Bounds on the magnetization curve of the spin-1/2 Heisenberg antiferromagnet on the J₁–J₂ Lieb lattice, J = (1, 1)

Spins 1/2 sit on the infinite J₁–J₂ Lieb lattice. Its 2D cell has three sites (A1, A2, B), and B(0,1) is B shifted by (0,1) cells. Each cell's eight bonds form two symmetry classes:
class 1, J₁ = 1: A1–B, A1–B(0,1), A2–B, A2–B(1,0) (first neighbours, making a connected net)
class 2, J₂ = 1: A1–A2, A1–A2(−1,0), A1–A2(0,1), A1–A2(−1,1) (second neighbours, making a connected net)
H = Σ J Sᵢ·Sⱼ − h Σ Sᶻᵢ counts each bond once, with ħ = 1. Bound the ground-state energy per site e at every h ≥ 0, and the field h* at which all spins become polarized.

Decimal bounds and ranges are rounded outwards (lower ends down, upper ends up), the cone's coefficient of sin²θ up and its highest h down. Gaps and the trial energy's size come from the rounded bounds.

Let c₁, c₂ be the mean of ⟨S·S⟩ over each class, and m that of ⟨Sᶻ⟩, which by site letter is m = (2/3)m(A) + (1/3)m(B). Then e = (4/3)c₁ + (4/3)c₂ − hm. A piece with total spin T has Tᶻ ≤ T, so any rising line under its levels, plotted against T, is an operator inequality in Tᶻ. Averaged over the piece's symmetry copies, it holds for these means in any state. S₁, S₂, … are a piece's spins as listed, and a sum of spins shares its letter with its quantum number.

The bond A1–B has levels −3/4, 1/4 at T = 0, 1, so c₁ ≥ max[−3/4, m(A) + m(B) − 3/4].
The bond A1–A2 likewise gives c₂ ≥ max[−3/4, 2m(A) − 3/4].
(a) On the square pyramid {B, A1, A1(0,−1), A2, A2(−1,0)}, K = S₂+S₃, L = S₄+S₅ and T = S₁+K+L give S₁·K + S₁·L + K·L = (1/2)T(T+1) − (1/2)L(L+1) − (1/2)K(K+1) − 3/8. Its lowest level for each T is −2, −1/2, 2 at T = 1/2, 3/2, 5/2, and Tᶻ averages to 4m(A) + m(B). So
  4c₁ + 4c₂ ≥ max[−2, 6m(A) + (3/2)m(B) − 11/4, 10m(A) + (5/2)m(B) − 17/4].

Minimizing e under these, with c₁ ≤ 1/4, c₂ ≤ 1/4, |m(A)| ≤ 1/2 and |m(B)| ≤ 1/2, gives a broken line:
h | optimal c₁, c₂ | optimal m(A), m(B) | e ≥
0 to 3 | 1/4, −3/4 | 0, 1/2 | −2/3 − (1/6)h
3 to 5 | 1/8, −1/4 | 1/4, 1/2 | −1/6 − (1/3)h
above 5 | 1/4, 1/4 | 1/2, 1/2 | 2/3 − (1/2)h
As e is concave in h, and its slope is at least −1/2, only the corners need proof, each by a positive combination of the inequalities:
  h = 0: e = (4/3)(c₁ + c₂) ≥ −2/3
  h = 3: e = (1/2)(−m(B)) + (1/6)(8c₁ + 8c₂ − 12m(A) − 3m(B)) ≥ −1/4 − 11/12 = −7/6
  h = 5: e = (5/6)(−m(B)) + (1/6)(8c₁ + 8c₂ − 20m(A) − 5m(B)) ≥ −5/12 − 17/12 = −11/6

Trial states give upper bounds. In the cone state the spins have azimuth 0° at A1, 150° at A2, 255° at B in every cell, and one polar angle θ. So e ≤ −0.3749 sin²θ + (2/3) cos²θ − (1/2)h cos θ, which is least at cos θ ≈ 0.2400 h, up to 1.
State 1 has A1 down and the rest up: c₁ = 0, c₂ = −1/4 and m = 1/6, so e ≤ −1/3 − (1/6)h.
State 2 has all spins up: c₁ = 1/4, c₂ = 1/4 and m = 1/2, so e ≤ 2/3 − (1/2)h.

The pieces are added one at a time below. Gaps are relative to 0.374, the size of the trial energy at h = 0. The last column is what the inequalities allow once e is at most the trial energy, before that is rounded.
h | e ≥ from bonds | with (a) | e ≤ | gap | m over its saturated value
0 | −2.000 | −0.667 | −0.374 (cone) | 78% | ≤ 0.53
1 | −2.000 | −0.834 | −0.500 (state 1) | 89% | ≤ 0.67
2 | −2.000 | −1.000 | −0.666 (state 1) | 89% | ≤ 0.78
3 | −2.000 | −1.167 | −0.914 (cone) | 68% | 0.16 to 0.92
4 | −2.000 | −1.500 | −1.334 (cone) | 44% | 0.33 to 1.00

Above h = 5 the lower bound equals the polarized state's energy, so h* ≤ 5. The cone is lower than that state up to h = 4.166. Small tilts εu, with u = −1, 1, 0 on A1, A2, B, do better. As Σ(uᵢ − uⱼ)² is 4 and 16 by class, they change a cell's energy by ε²/2 times hΣSᵢuᵢ² − ΣJSᵢSⱼ(uᵢ − uⱼ)² = h − 5, which is negative for h < 5. So h* = 5 exactly.